Which operators carry a lower bound: the out-of-plane π electrons of the cyanomethyl radical with its C1–H4 and C1–H5 bonds stretched to 1.70 Å

The cyanomethyl radical (C₂H₂N, SMILES [CH2]C#N, with its heavy atoms numbered from the left), with its C1–H4 and C1–H5 bonds stretched from 1.07 to 1.70 Å. Bond lengths in Å: C2–N 1.16. We keep 3 electrons in 3 localized ROHF/cc-pVDZ orbitals of the doublet, and freeze the other 18. Filled in the mean field: 1 = π(C2–N). Half filled: 2 = p(C1) − p(N). Empty: 3 = π*(C2–N).

Let a_p and b_p remove an up and a down electron from orbital p, and E_pq = a_p†a_q + b_p†b_q. Then H = Σ h_pq E_pq + ½ Σ (pq|rs) (E_pq E_rs − δ_qr E_ps) is defined by these rounded integrals, with h_pq = h_qp and (pq|rs) = (qp|rs) = (rs|pq). Any others are set to zero. That can drop small repulsion integrals, apart from their mean field, which we add to h. With that and the rounding, this H is only a model of the active space. Energies are in millihartree.
h11 = −1295, h22 = −985, h33 = −821, h12 = −2, h13 = −38, h23 = −88
(11|11) = 500, (11|22) = 315, (11|33) = 495, (22|22) = 486, (22|33) = 351, (33|33) = 521
(12|12) = 59, (13|13) = 126, (23|23) = 67
(11|12) = −60, (11|23) = 68, (22|12) = 62, (22|13) = 11, (22|23) = −73, (33|12) = −39, (33|13) = 18, (33|23) = 54
(12|13) = 49, (12|23) = −54, (13|23) = −30

E₀ is the lowest energy of this finite-basis H for N↑ = 2 up and N↓ = 1 down electrons. Write u_p = a_p†a_p and d_p = b_p†b_p for the occupations. ⟨H⟩ is linear in the moments, the expectation values of normal-ordered products, which make up the reduced density matrices (RDMs). As H is real, we can take the state to be real, so that a product and its adjoint have the same moment. Minimizing ⟨H⟩ over all values of the moments that meet a chosen set of necessary conditions is a semidefinite program, and gives a lower bound (the variational 2-RDM method, or bootstrap).

The N-representability conditions that we impose are:
- Sum rules: ⟨(N↑ − 2)X⟩ = ⟨(N↓ − 1)X⟩ = 0, where X is 1, a_p†a_q or b_p†b_q.
- Box bounds: a product of occupations has a moment between 0 and 1, and any other moment is within ±0.5.
- ⟨A†A⟩ ≥ 0 for each single operator A that is a product of one or two creators or annihilators.
- The square O†O has ⟨O†O⟩ ≥ 0 for every real combination O of the operators in a chosen basis, so that their moment matrix ⟨A†B⟩ is positive semidefinite. It has a block for each way of changing N↑ and N↓: a†a (with b†b and 1), a†b, b†a, aa, ba, bb, a†a†, a†b†, b†b†, a, b, a† and b†. Complete blocks give the P (pair), Q (hole pair) and G (particle–hole) conditions.

This H is small enough to diagonalize, so we do that first. To make a trial state, we take the main kets of the exact lowest state, and optimize and round their amplitudes. This trial state, which we don't normalize, gives an upper bound. In its kets, pq creates the singlet pair a_p†b_q† + a_q†b_p†, pp creates a_p†b_p†, and a lone p creates a_p†.
ψ = 500|11 2⟩ − 68|23 1⟩ − 66|33 2⟩ − 42|22 1⟩ + 32|22 3⟩ − 31|13 2⟩ + 16|11 3⟩ − 15|33 1⟩
Its energy is U ≈ −2535.726, and its correlation energy, counted from its first ket, is 32. The orbitals hold 1.93, 1.01 and 0.07 electrons, each rounded separately. By the gap we mean U minus the lower bound, and by a gain or loss a rise or fall of the lower bound. We also use E₀ to judge our progress and decide when to stop.

We start with all 79 operators in the basis. The bound is then −2535.730, and the gap is 0.004. Adding the T1 and T2 conditions as well, ⟨O†O + OO†⟩ ≥ 0 for every cubic O, would leave 0.004. The question is which of our operators the bound needs, if we let the gap grow to a limit of about 3.7. Choices are made before rounding, and ties or very near ties are broken arbitrarily. Gains, losses and computed bounds follow from the rounded gaps, so a very small gain or loss shows as zero. Moments, matrix entries, weights and other diagnostics are each rounded from unrounded values, so they can disagree in the last digits, or show as zero when small. Numbers are computed in floating point unless they are called proved. Proved bounds are rounded outwards, and the windows between them come from the printed numbers, as do percentages. By the minimizer we mean the optimal moments, taken near their analytic centre if they aren't unique.

Leaving aside the smallest blocks:
block | operators | gap without it | gap with no other block
a†a | 19 | 0.004 | 0.577
a†b | 9 | 0.004 | 0.004
b†a | 9 | 0.004 | 729
ba | 9 | 0.004 | 172.4
a†b† | 9 | 0.004 | 154.0

The dual solution is a certificate: it writes ⟨H⟩ as the bound plus nonnegative terms, such as weighted squares. A term's slack is its value in ψ, so the slacks add up to the gap and show where the bound, or ψ, falls short. In a tight certificate, an operator's square can therefore have a large weight only if the operator nearly annihilates ψ. A certificate's split into squares isn't unique, so squares that we quote in different places can come from different splits.

These are some of the certificate's main squares:
weight | operator | slack
431 | a1†b3 − 0.14 a3†b1 − 0.07 a2†b2 − 0.05 a3†b3 + … | 0.0003
282 | a1†b2 − 0.19 a2†b2 − 0.12 a2†b1 + 0.11 a1†b1 + … | <0.0001
173 | b3a3 + 0.14 b1a1 + 0.13 b2a2 − 0.07 b2a1 + … | 0.0003
164 | a1†b1† + 0.14 a3†b3† + 0.12 a2†b2† + 0.11 a2†b3† + … | 0.0001
74 | b2a3 − 0.48 b2a2 + 0.31 b3a2 − 0.18 b1a3 + … | 0.0001
58 | u1 − 0.84 d2 + 0.47 u3 − 0.54 + … | 0.0002
To see why a1†b3 and a3†b1 go together, note that a1†b3|33 2⟩ = −a3†b1|11 2⟩. These kets have amplitudes −66 and 500 in ψ, so they cancel in a1†b3 − 0.13 a3†b1. Its square averages to less than 0.00001 in ψ, against 0.016 for a1†b3 alone.
Since a1†b2 puts an electron into the nearly full π(C2–N), it nearly annihilates ψ, and its square averages to only 0.0039 there.
Note that b3a3|33 2⟩ = b1a1|11 2⟩. These kets have amplitudes −66 and 500 in ψ, so they cancel in b3a3 + 0.13 b1a1. Its square averages to 0.00087 in ψ, against 0.017 for b3a3 alone.

We first remove the whole of blocks a†b, b†a, aa, ba, bb, a†a†, b†b†, a, b, a† and b†, which leaves a gap of 0.004. We then try removing each operator in turn, and drop u2, d3, a1†b3† and a3†b1†, which add little. That leaves a gap of 0.004. From here we remove one operator at a time. Removing an operator is like adding an infinite ε to its diagonal entry in the moment matrix. As ε grows, the bound falls at the rate Z, the operator's diagonal entry in the certificate's Gram matrix. But Z shrinks as other operators take over, at first over the range r = −Z/(dZ/dε). So Zr is a rough guide to the loss. It is usually too low, and far too low if the others can't take over fully. One extra solve gives Z and r for every operator, from the interior-point solver's Hessian on the central path at a barrier weight of gap/200. The first time, we try every removal by solving again. After that we try the four with the least Zr, five at random, and those that lost least when last tried. We take the one that loses least, and the tables show it with a random sample of the others that we tried.

With 24 operators left, the gap is 0.004. We try 24 removals, and show 8.
operator | Z | r | Zr | loss
a2†a1 | 18 | 0.0020 | 0.036 | 0.145
a3†a2 | 3.8 | 0.10 | 0.38 | 1.044
u3 | 152 | 0.00084 | 0.13 | 7.79
b1†b2 | 177 | 0.0014 | 0.25 | 90.9
d2 | 100 | 0.00048 | 0.048 | 32.7
b3†b2 | 22 | 0.0013 | 0.029 | 5.43
a2†b3† | 1.9 | 0.00053 | 0.001 | 0.009
a3†b3† | 0.93 | 0.0077 | 0.007 | 0.392
We remove a2†b3†, which puts a pair into p(C1) − p(N) and π*(C2–N). That makes the constant matter more: its loss rises from 2.076 to 3.12.
The new minimizer has ⟨d2a1†a2⟩ = 0.0074 (0.0082 in ψ; coefficient 124 in ⟨H⟩, counting every term with this moment) and ⟨u1d2⟩ = 0.0230 (0.0241 in ψ). For A = a2†b2†, B = a1†b2† and C = a2†b3†,
⟨A†A⟩ = 1 − ⟨u2⟩ − ⟨d2⟩ + ⟨u2d2⟩ = 0.00224
⟨A†B⟩ = −⟨a1†a2⟩ + ⟨d2a1†a2⟩ = −0.00635, ⟨B†B⟩ = 1 − ⟨u1⟩ − ⟨d2⟩ + ⟨u1d2⟩ = 0.0197
⟨A†C⟩ = −⟨b2†b3⟩ + ⟨u2b2†b3⟩ = −0.0034, ⟨B†C⟩ = ⟨a1†b2†b3a2⟩ = 0.0162, ⟨C†C⟩ = 1 − ⟨u2⟩ − ⟨d3⟩ + ⟨u2d3⟩ = 0.0178
So O = A + 0.6B − 0.3C has ⟨O†O⟩ = −0.00048, against 0.00018 in ψ.

With 23 operators left, the gap is 0.013. We try 9 removals, and show 6.
operator | Z | r | Zr | loss
a3†a2 | 3.1 | 0.054 | 0.17 | 1.170
d1 | 34 | 0.00024 | 0.008 | 31.7
b3†b2 | 18 | 0.0067 | 0.12 | 6.09
a1†b2† | 5.0 | 0.0021 | 0.011 | 0.011
a2†b2† | 34 | 0.00025 | 0.009 | 0.024
a3†b2† | 1.9 | 0.0059 | 0.011 | 0.195
We remove a1†b2†, which puts a pair into π(C2–N) and p(C1) − p(N).
The new minimizer has ⟨d2a1†a2⟩ = 0.0066 (0.0082 in ψ; coefficient 124 in ⟨H⟩). For A = a2†b2†, B = a1†b2† and C = a2†b1†,
⟨A†A⟩ = 1 − ⟨u2⟩ − ⟨d2⟩ + ⟨u2d2⟩ = 0.00268
⟨A†B⟩ = −⟨a1†a2⟩ + ⟨d2a1†a2⟩ = −0.00717, ⟨B†B⟩ = 1 − ⟨u1⟩ − ⟨d2⟩ + ⟨u1d2⟩ = 0.0187
⟨A†C⟩ = −⟨b1†b2⟩ + ⟨u2b1†b2⟩ = −0.00401, ⟨B†C⟩ = ⟨a1†b2†b1a2⟩ = 0.0077, ⟨C†C⟩ = 1 − ⟨u2⟩ − ⟨d1⟩ + ⟨u2d1⟩ = 0.018
So O = A + 0.35B + 0.1C has ⟨O†O⟩ = −0.00013, against 0.00027 in ψ.

With 22 operators left, the gap is 0.024. We try 7 removals, and show 5.
operator | Z | r | Zr | loss
b3†b1 | 8.3 | 0.58 | 4.8 | 4.33
a1†b1† | 79 | 0.00077 | 0.061 | 0.544
a2†b1† | 38 | 0.00039 | 0.015 | 0.149
a2†b2† | 2.4 | 0.0029 | 0.007 | 0.016
a3†b2† | 1.6 | 0.026 | 0.042 | 0.288
We remove a2†b2†, which puts a pair into p(C1) − p(N). That makes u1 matter more: its loss rises from 149.7 to 270.8.
The new minimizer has ⟨a1†b1†b2a2⟩ = 0.0006 (0.0019 in ψ; coefficient 118 in ⟨H⟩). For A = a1†b1†, B = a2†b2†, C = a3†b3† and D = a3†b2†,
⟨A†A⟩ = 1 − ⟨u1⟩ − ⟨d1⟩ + ⟨u1d1⟩ = 0.02059
⟨A†B⟩ = ⟨a1†b1†b2a2⟩ = 0.00064, ⟨B†B⟩ = 1 − ⟨u2⟩ − ⟨d2⟩ + ⟨u2d2⟩ = 0.0026
⟨A†C⟩ = ⟨a1†b1†b3a3⟩ = −0.1255, ⟨B†C⟩ = ⟨a2†b2†b3a3⟩ = 0.0018, ⟨C†C⟩ = 1 − ⟨u3⟩ − ⟨d3⟩ + ⟨u3d3⟩ = 0.949
⟨A†D⟩ = ⟨a1†b1†b2a3⟩ = −0.0612, ⟨B†D⟩ = −⟨a2†a3⟩ + ⟨d2a2†a3⟩ = −0.0331, ⟨C†D⟩ = −⟨b2†b3⟩ + ⟨u3b2†b3⟩ = −0.004, ⟨D†D⟩ = 1 − ⟨u3⟩ − ⟨d2⟩ + ⟨u3d2⟩ = 0.951
So O = A + 0.6B + 0.13C + 0.1D has ⟨O†O⟩ = −0.00082, against 0.00071 in ψ.

With 21 operators left, the gap is 0.040. We try 7 removals.
operator | Z | r | Zr | loss
a1†a3 | 446 | 0.036 | 16 | 164.1
a3†a2 | 3.3 | 0.42 | 1.4 | 3.30
d1 | 14 | 0.0022 | 0.031 | 31.8
a1†b1† | 59 | 0.0020 | 0.12 | 0.537
a2†b1† | 19 | 0.00045 | 0.009 | 0.163
a3†b2† | 1.1 | 0.044 | 0.048 | 0.273
a3†b3† | 1.2 | 0.090 | 0.11 | 0.505
We remove a2†b1†, which puts a pair into π(C2–N) and p(C1) − p(N).
The new minimizer has ⟨d1a1†a2⟩ = 0.008 (0.002 in ψ; coefficient −120 in ⟨H⟩). For A = a2†b1†, B = a1†b1†, C = a3†b2† and D = a3†b3†,
⟨A†A⟩ = 1 − ⟨u2⟩ − ⟨d1⟩ + ⟨u2d1⟩ = 0.0159
⟨A†B⟩ = −⟨a1†a2⟩ + ⟨d1a1†a2⟩ = −0.0059, ⟨B†B⟩ = 1 − ⟨u1⟩ − ⟨d1⟩ + ⟨u1d1⟩ = 0.021
⟨A†C⟩ = ⟨a2†b1†b2a3⟩ = 0.128, ⟨B†C⟩ = ⟨a1†b1†b2a3⟩ = −0.063, ⟨C†C⟩ = 1 − ⟨u3⟩ − ⟨d2⟩ + ⟨u3d2⟩ = 0.95
⟨A†D⟩ = ⟨a2†b1†b3a3⟩ = 0.026, ⟨B†D⟩ = ⟨a1†b1†b3a3⟩ = −0.126, ⟨C†D⟩ = −⟨b2†b3⟩ + ⟨u3b2†b3⟩ = 0.00, ⟨D†D⟩ = 1 − ⟨u3⟩ − ⟨d3⟩ + ⟨u3d3⟩ = 0.95
So O = A − 0.8B − 0.2C − 0.1D has ⟨O†O⟩ = −0.010, against 0.0014 in ψ.

With 20 operators left, the gap is 0.203. We try 6 removals.
operator | Z | r | Zr | loss
u3 | 174 | 0.019 | 3.3 | 232.3
d1 | 12 | 0.0062 | 0.074 | 52.5
b3†b2 | 16 | 0.035 | 0.56 | 10.25
a1†b1† | 41 | 0.0024 | 0.10 | 0.374
a3†b2† | 0.18 | 0.27 | 0.049 | 0.113
a3†b3† | 0.74 | 0.11 | 0.081 | 0.344
We remove a3†b2†, which puts a pair into p(C1) − p(N) and π*(C2–N).
The new minimizer has ⟨u1d1⟩ = 0.940 (0.946 in ψ). For A = a1†b1†, B = a3†b3† and C = a3†b2†,
⟨A†A⟩ = 1 − ⟨u1⟩ − ⟨d1⟩ + ⟨u1d1⟩ = 0.0169
⟨A†B⟩ = ⟨a1†b1†b3a3⟩ = −0.126, ⟨B†B⟩ = 1 − ⟨u3⟩ − ⟨d3⟩ + ⟨u3d3⟩ = 0.94
⟨A†C⟩ = ⟨a1†b1†b2a3⟩ = −0.065, ⟨B†C⟩ = −⟨b2†b3⟩ + ⟨u3b2†b3⟩ = 0.00, ⟨C†C⟩ = 1 − ⟨u3⟩ − ⟨d2⟩ + ⟨u3d2⟩ = 0.95
So O = A + 0.13B + 0.07C has ⟨O†O⟩ = −0.0044, against 0.00007 in ψ.

With 19 operators left, the gap is 0.316. We try 11 removals, and show 7.
operator | Z | r | Zr | loss
1 | 221 | 0.013 | 2.9 | 5.64
u1 | 199 | 0.016 | 3.2 | 271.6
d1 | 10 | 0.011 | 0.11 | 52.5
b3†b1 | 8.6 | 0.93 | 8.0 | 8.30
b3†b2 | 16 | 0.037 | 0.59 | 10.22
a1†b1† | 23 | 0.022 | 0.51 | 0.261
a3†b3† | 0.41 | 0.35 | 0.14 | 0.261
We remove a1†b1†, which puts a pair into π(C2–N). That makes the constant matter more: its loss rises from 5.64 to 9.22.
The new minimizer has ⟨u1d1⟩ = 0.923 (0.946 in ψ), ⟨u1⟩ = 0.975, ⟨u3⟩ = 0.04, ⟨d1⟩ = 0.948, ⟨d3⟩ = 0.02, ⟨u3d3⟩ = 0.00 and ⟨a1†b1†b3a3⟩ = −0.128. For O = a1†b1† + 0.1 a3†b3†,
⟨O†O⟩ = [1 − ⟨u1⟩ − ⟨d1⟩ + ⟨u1d1⟩] + 0.01[1 − ⟨u3⟩ − ⟨d3⟩ + ⟨u3d3⟩] + 0.2⟨a1†b1†b3a3⟩ = 0.0000 + 0.0094 − 0.0256 = −0.0162, against 0.0049 in ψ.

Next we remove a3†b3†, which leaves a gap of 0.577.

Every removal that we try now would take the gap past our limit, so we stop. A check of all the removals shows that the cheapest, of a3†a2, would raise it to 5.75. We end with these 17 operators, for which the bound is −2536.303 and the gap is 0.577:
Block a†a: all but u2 and d3

Losses don't add. Two operators that can stand in for each other lose more together than the sum, and two that need each other lose less. We try a random 40 of the 136 pairs that share an orbital or a block. These are the three that lose most relative to the sum, the two that lose least, and three more at random:
A | B | without A | without B | without both
u1 | a1†a3 | 271.9 | 170.4 | 440
a2†a3 | a3†a2 | 116.5 | 5.17 | 435
a3†a1 | b3†b1 | 18.92 | 16.35 | 111.6
a3†a2 | b2†b1 | 5.17 | 15.78 | 61.5
b1†b2 | b2†b3 | 105.1 | 30.2 | 120.8
b1†b2 | b3†b1 | 105.1 | 16.35 | 109.5
b1†b3 | b2†b1 | 150.5 | 15.78 | 152.3
b2†b1 | b2†b3 | 15.78 | 30.2 | 53.8

For comparison, a greedy search upwards from an empty basis picks these, with the gap after each: b3a1, b3a2, b1a3 and b2a3 → 1385; b2a2 → 1019; b2a1 → 830; b1a2 → 642; b3a3 → 475; b1a1 → 172.4; a1†b1, a2†b1 and a2†b2 → 52.9; a1†b2 → 27.89; a2†b3 → 15.77; a3†b3 → 8.12; a3†b1 → 2.337; a1†b3 → 0.004.

For a proof in whole numbers, we take the conditions that we chose, and leave out operators or split blocks wherever that loses little. We then search for whole numbers near their sum-of-squares certificate for 20⟨H⟩, by lattice reduction and simulated annealing. Each Gram matrix Z below is given by its lower triangle. It is positive semidefinite, since in Gaussian elimination every pivot is positive, and so Σ Z_AB ⟨A†B⟩ ≥ 0.

b1†b3: 9069
a1†a3: 2463 8945
a2†a3: −565 −585 5326
1: 1144 −309 −3706 5120
u1: −198 769 3425 −4671 4395
u3: 290 −204 3200 −3992 3794 3525
b1†b2: 104 930 −1046 2236 −2149 −1685 3061
d2: −1108 −152 −2326 3139 −3150 −2943 1799 2748
b2†b3: 68 −459 1269 −2054 1996 1818 −1546 −1728 1233
a1†a2: 851 301 −1968 2385 −2166 −1905 1116 1501 −1013 1186
a2†a1: 866 940 −38 534 −483 −433 952 519 −558 348 544
b3†b2: −806 −470 1128 −1002 824 722 −303 −421 289 −522 −67 335
d1: −1405 −139 199 −619 410 207 −258 0 115 −290 −130 194 313
a3†a1: 1274 390 −181 373 −233 −118 284 12 −130 223 202 −141 −221 203
b3†b1: 337 1246 −290 92 −22 −150 165 71 −111 114 129 −106 −21 57 182
b2†b1: 264 696 −651 354 −291 −335 166 214 −151 228 64 −161 −31 50 121 125
a3†a2: −310 −213 180 −349 306 226 −429 −214 212 −185 −159 71 81 −81 −35 −34 70
Pivots: 9069, 8276, 5268, 2377, 44, 87, 148, 15, 5.9, 6.5, 6.9, 4.0, 0.06, 0.06, 0.03, 0.009, 0.04

Sum rules: (N↑ − 2)(−19649 + 2357 u1 + 2984 a1†a2 + 2154 a1†a3 + 4493 u2 − 5696 a2†a3 + 6583 u3 + 9486 d1 + 2480 b1†b2 + 440 b1†b3 + 12906 d2 − 2920 b2†b3 + 10206 d3) + (N↓ − 1)(−6310 − 306 u1 − 1560 a1†a2 + 720 a1†a3 − 3186 u2 + 2160 a2†a3 − 2028 d1 − 436 b1†b2 + 3766 b1†b3 − 11403 d2 + 592 b2†b3 − 3087 d3)
Subtract the averages of all these from 20⟨H⟩. For example, these coefficients of 20⟨H⟩ split as follows:
⟨a1†a3⟩: −1520 = 1354 (a†a) − 2874 (sum rules)
⟨a2†a3⟩: −3520 = −7056 (a†a) + 3536 (sum rules)
⟨b1†b3⟩: −1520 = −640 (a†a) − 880 (sum rules)
⟨u1b1†b2⟩: −2400 = −4880 (a†a) + 2480 (sum rules)
⟨u2a1†a3⟩: 2600 = 446 (a†a) + 2154 (sum rules)
⟨a1†b1†b2a3⟩: 1960 = 1960 (a†a)
⟨a1†b1†b3a3⟩: 5040 = 5040 (a†a)
⟨u2b1†b2⟩: 2480 = 2480 (sum rules)
⟨a2†b1†b2a3⟩: −2160 = −2160 (a†a)
The remainder is −50728 + 214⟨u3d3⟩ + 21737⟨d1d2⟩ + 21746⟨d1d3⟩ + 21738⟨d2d3⟩, which by the box bounds is at least −50728.
So E₀ ≥ −50728/20. The computed bound was −2536.303, so this shorter proof gives up 0.097.

With the trial state, we have proved −2536.400 ≤ E₀ ≤ −2535.726, a window of 0.674, or 2.1% of ψ's correlation energy. Our earlier diagonalization gave E₀ ≈ −2535.730, so the lower bound is off by 0.670 and the upper by 0.004.